A particle in a wavy disc with the harmonics 1 and 5

A hard wall follows (0.6ρ cos t, ρ sin t), with ρ = 1 + 0.2 cos t − 0.05 cos 5t. Bound the lowest eigenvalue λ of the continuum −∇² inside.

Bounds, including those on the sums u and v, are rounded outwards (lower ones down, upper ones up). Percentages come from the printed bounds.

The area is 0.61275π, so Faber–Krahn gives λ ≥ 9.438. In polar coordinates, these two sums solve −∇²ψ = k²ψ exactly, for k = 3.22 and 3.36:

u = J₀(3.22r) + 0.49 J₁(3.22r) cos θ − 0.71 J₂(3.22r) cos 2θ − 0.42 J₃(3.22r) cos 3θ + 0.32 J₄(3.22r) cos 4θ − 1.9 J₅(3.22r) cos 5θ
v = J₀(3.36r) + 0.55 J₁(3.36r) cos θ − 0.62 J₂(3.36r) cos 2θ − 0.44 J₃(3.36r) cos 3θ + 0.31 J₄(3.36r) cos 4θ − 1.8 J₅(3.36r) cos 5θ

Along the part of the wall that symmetry doesn't repeat, with each term rounded to four decimals and left out if that gives zero:

t | r, θ | u on the wall | v on the wall
0° | 0.690, 0.0° | 0.0983 + 0.2709 − 0.2835 − 0.0698 + 0.0158 − 0.0217 = 0.0100 | 0.0456 + 0.2951 − 0.2587 − 0.0806 + 0.0177 − 0.0250 = −0.0059
15° | 0.749, 24.1° | −0.0038 + 0.2316 − 0.2052 − 0.0257 − 0.0023 + 0.0159 = 0.0105 | −0.0568 + 0.2475 − 0.1856 − 0.0296 − 0.0026 + 0.0183 = −0.0088
30° | 0.877, 43.9° | −0.1951 + 0.1417 − 0.0131 + 0.0775 − 0.0350 + 0.0488 = 0.0248 | −0.2417 + 0.1420 − 0.0116 + 0.0877 − 0.0387 + 0.0555 = −0.0068
45° | 0.970, 59.0° | −0.2994 + 0.0734 + 0.1623 + 0.1387 − 0.0266 − 0.0412 = 0.0072 | −0.3353 + 0.0670 + 0.1402 + 0.1550 − 0.0291 − 0.0465 = −0.0487
60° | 0.985, 70.9° | −0.3129 + 0.0437 + 0.2703 + 0.1197 + 0.0117 − 0.1027 = 0.0298 | −0.3466 + 0.0390 + 0.2325 + 0.1335 + 0.0128 − 0.1156 = −0.0444
75° | 0.982, 80.9° | −0.3097 + 0.0215 + 0.3269 + 0.0651 + 0.0396 − 0.0727 = 0.0707 | −0.3440 + 0.0193 + 0.2815 + 0.0726 + 0.0434 − 0.0819 = −0.0091
90° | 1.000, 90.0° | −0.3253 + 0.3427 + 0.0520 = 0.0694 | −0.3568 + 0.2935 + 0.0568 = −0.0065
105° | 0.975, 99.1° | −0.3036 − 0.0222 + 0.3273 − 0.0644 + 0.0389 + 0.0706 = 0.0466 | −0.3388 − 0.0201 + 0.2824 − 0.0719 + 0.0425 + 0.0796 = −0.0263
120° | 0.848, 109.1° | −0.1555 − 0.0693 + 0.2634 − 0.0918 + 0.0074 + 0.0543 = 0.0085 | −0.2045 − 0.0708 + 0.2342 − 0.1043 + 0.0082 + 0.0619 = −0.0753
135° | 0.679, 121.0° | 0.1182 − 0.1407 + 0.1311 − 0.0671 − 0.0083 + 0.0086 = 0.0418 | 0.0659 − 0.1537 + 0.1198 − 0.0776 − 0.0093 + 0.0099 = −0.0450
150° | 0.565, 136.1° | 0.3288 − 0.2054 − 0.0085 − 0.0284 − 0.0077 − 0.0066 = 0.0722 | 0.2828 − 0.2303 − 0.0079 − 0.0331 − 0.0087 − 0.0077 = −0.0049
165° | 0.520, 155.9° | 0.4122 − 0.2578 − 0.1306 + 0.0105 − 0.0006 − 0.0029 = 0.0308 | 0.3700 − 0.2913 − 0.1215 + 0.0123 − 0.0007 − 0.0034 = −0.0346
180° | 0.510, 180.0° | 0.4313 − 0.2811 − 0.1899 + 0.0326 + 0.0053 + 0.0053 = 0.0035 | 0.3901 − 0.3182 − 0.1768 + 0.0383 + 0.0060 + 0.0061 = −0.0545

A fine grid with a bound on the second derivative proves u ≥ 0.0033 and v ≤ −0.0041 on the whole wall. As v(0) = 1, a nodal domain of v lies inside, so λ ≤ 3.36² = 11.2896. If u were negative somewhere inside, that nodal domain would have the level 3.22², and so by Faber–Krahn an area of at least 0.5577π. For r ≤ 0.25, |Jₘ(x)| ≤ (x/2)ᵐ/m! gives u ≥ J₀(0.805) − 0.260 > 0. The remaining area 0.55025π is too small. So u is positive, and by Barta λ ≥ 3.22² = 10.3684. Linear programs for the coefficients, which must leave a margin for the gaps in the grid, give:

highest order | lower | upper | gap/upper | time
0 | 5.7 | 22.3 | 74% | 0.2 s
1 | 5.7 | 15.8 | 64% | 0.4 s
2 | 9.3 | 12.2 | 24% | 0.4 s
4 | 9.9 | 11.7 | 15% | 0.6 s
7 | 10.74 | 10.98 | 2.2% | 0.6 s
11 | 10.79 | 10.92 | 1.2% | 0.7 s
17 | 10.838 | 10.879 | 0.38% | 1.4 s

The best lower bound, 10.838, beats Faber–Krahn by 15%.